Rydberg blockade on a 14-site patch of the honeycomb lattice, at detuning Δ = 2

14 atoms sit on a triangular grid of spacing 1 (dots are empty):
   .   1   2   .   3   .
 4   5   .   6   7   .   .
   .   8   9   .  10  11
 .   .   .  12  13   .  14
A radius of 1.9 blockades 36 pairs. No such pair may be doubly excited. In units of half the Rabi frequency, H = −Σ σˣᵢ − Δk on the allowed configurations, where k counts excited atoms and Δ = 2. Bound the lowest energy E₀.

Bounds, including those on Hψ/ψ, ⟨k⟩ and the cliques' levels, are rounded outwards (lower ones down, upper ones up). Widths come from the printed bounds.

Keeping the blockade only inside the cliques {1,4,5,8}, {2,6,7,9}, {3}, {10,11,14}, {12,13} enlarges the space, which can only lower the energy. Each clique is then a superatom whose drive grows as √size, with lowest level −(2 + √(4 + 4×4))/2 > −3.237, −(2 + √(4 + 4×3))/2 = −3, −(2 + √(4 + 4×2))/2 > −2.733 and −(2 + √(4 + 4×1))/2 > −2.415, so E₀ ≥ −2×3.237 − 3 − 2.733 − 2.415 = −14.622.

Off-diagonal elements are ≤ 0, so E₀ ≥ min Hψ/ψ for any ψ > 0 (Barta). The N(k) configurations with k excitations leave at most F(k) atoms free to be excited. Take ψ = 1.05ᵏ. Then Hψ/ψ (last column) is lowest for an excited set that leaves the most free:
k | N | such a set | its free atoms | F | −k/1.05 − 2k − 1.05F ≥
0 | 1 | {} | {1…14} | 14 | −14.7
1 | 14 | {14} | {1…9,12,13} | 11 | −14.51
2 | 55 | {3,14} | {1,2,4,5,8,9,12,13} | 8 | −14.31
3 | 71 | {3,13,14} | {1,2,4,5,8} | 5 | −14.11
4 | 33 | {2,3,4,12} | {11,14} | 2 | −13.91
5 | 4 | {2,3,4,11,12} | {} | 0 | −14.77
So this ψ gives E₀ ≥ −14.77. From above, ψ = 2.4ᵏ weights the rows by N×5.76ᵏ ≈ 1, 80.6, 1825, 13,568, 36,325, 25,361. The unrounded weights give ⟨k⟩ ≥ 4.102, so E₀ ≤ −(2 + 2/2.4)⟨k⟩ ≤ −11.62.

Now let ψ be any function of k. Barta gives E₀ ≥ −14.19 if every ratio r(k) = ψ(k+1)/ψ(k) has F(k)r(k) ≤ 14.19 − 2k − k/r(k−1). Rounding each down:
  r(0) = 14.19/14 → 1.013
  r(1) = (14.19 − 2 − 1/1.013)/11 → 1.018
  r(2) = (14.19 − 4 − 2/1.018)/8 → 1.028
  r(3) = (14.19 − 6 − 3/1.028)/5 → 1.054
  r(4) = (14.19 − 8 − 4/1.054)/2 → 1.197
and finally 14.19 − 10 − 5/1.197 ≈ 0.013 ≥ 0. This is a tridiagonal eigenproblem with squared off-diagonals (k+1)F(k) = 14, 22, 24, 20, 10. Rayleigh's upper bound replaces F(k) by its mean (k+1)N(k+1)/N(k), giving 14, 2²×55/14 ≈ 15.7, 3²×71/55 ≈ 11.6, 4²×33/71 ≈ 7.44, 5²×4/33 ≈ 3.03.

Or each excited atom brings its own factor:
atoms | neighbours | factor | true occupation ≈
14 | 14: {10,11} | 1.33 | 0.69
3 | 3: {6,7,10} | 1.71 | 0.85
4 | 4: {1,5,8} | 1.21 | 0.67
11 | 11: {7,10,13,14} | 1.25 | 0.12
1 | 1: {2,4,5,6,8} | 0.54 | 0.01
2 | 2: {1,5,6,7,9} | 1.68 | 0.81
5 | 5: {1,2,4,8,9} | 0.54 | 0.005
12 | 12: {6,8,9,10,13} | 1.29 | 0.39
13 | 13: {7,9,10,11,12} | 1.25 | 0.39
8 | 8: {1,4,5,6,9,12} | 1.17 | 0.12
7 | 7: {2,3,6,9,10,11,13} | 0.45 | 0.002
9 | 9: {2,5,6,7,8,12,13} | 0.42 | 0.004
10 | 10: {3,6,7,11,12,13,14} | 0.3 | 0.0002
6 | 6: {1,2,3,7,8,9,10,12} | 0.46 | 0.001
Of the 178 configurations, none is worse than the first of these three:
  {1,3,9,11} excited, none free: −8 − 1/0.54 − 1/1.71 − 1/0.42 − 1/1.25 ≥ −13.618
  {5,7,12,14} excited, none free: −8 − 1/0.54 − 1/0.45 − 1/1.29 − 1/1.33 ≥ −13.602
  {1,7,12,14} excited, none free: −8 − 1/0.54 − 1/0.45 − 1/1.29 − 1/1.33 ≥ −13.602
So E₀ ≥ −13.618, against −14.77 with one factor.

Barta's and Rayleigh's bounds, each optimized separately, with parameters counted after symmetry and widths relative to the 2.6724 that driving provably gains below −10:
  ψ(k), from the two tridiagonal eigenvalues (5 parameters): [−14.1861, −11.7303], 92%
  a factor per excited atom (14 parameters): [−13.5885, −12.6249], 36%
  × a function of k (18 parameters): [−13.1990, −12.6285], 21%
  × a factor per free atom (29 parameters): [−12.8217, −12.6667], 5.8%
  × pair factors at distance 2 in the blockade graph (60 parameters, 0.1 s): [−12.7354, −12.6691], 2.5%
  eigenvector (all 178 configurations): [−12.6725, −12.6724]

Eigenvectors also give E₀ ≥ −11.6784 at Δ = 1.75 and −13.7046 at 2.25. By concavity in Δ, the ground state's ⟨k⟩ lies between 4(12.6724 − 11.6784) = 3.976 and 4(13.7046 − 12.6724) = 4.1288.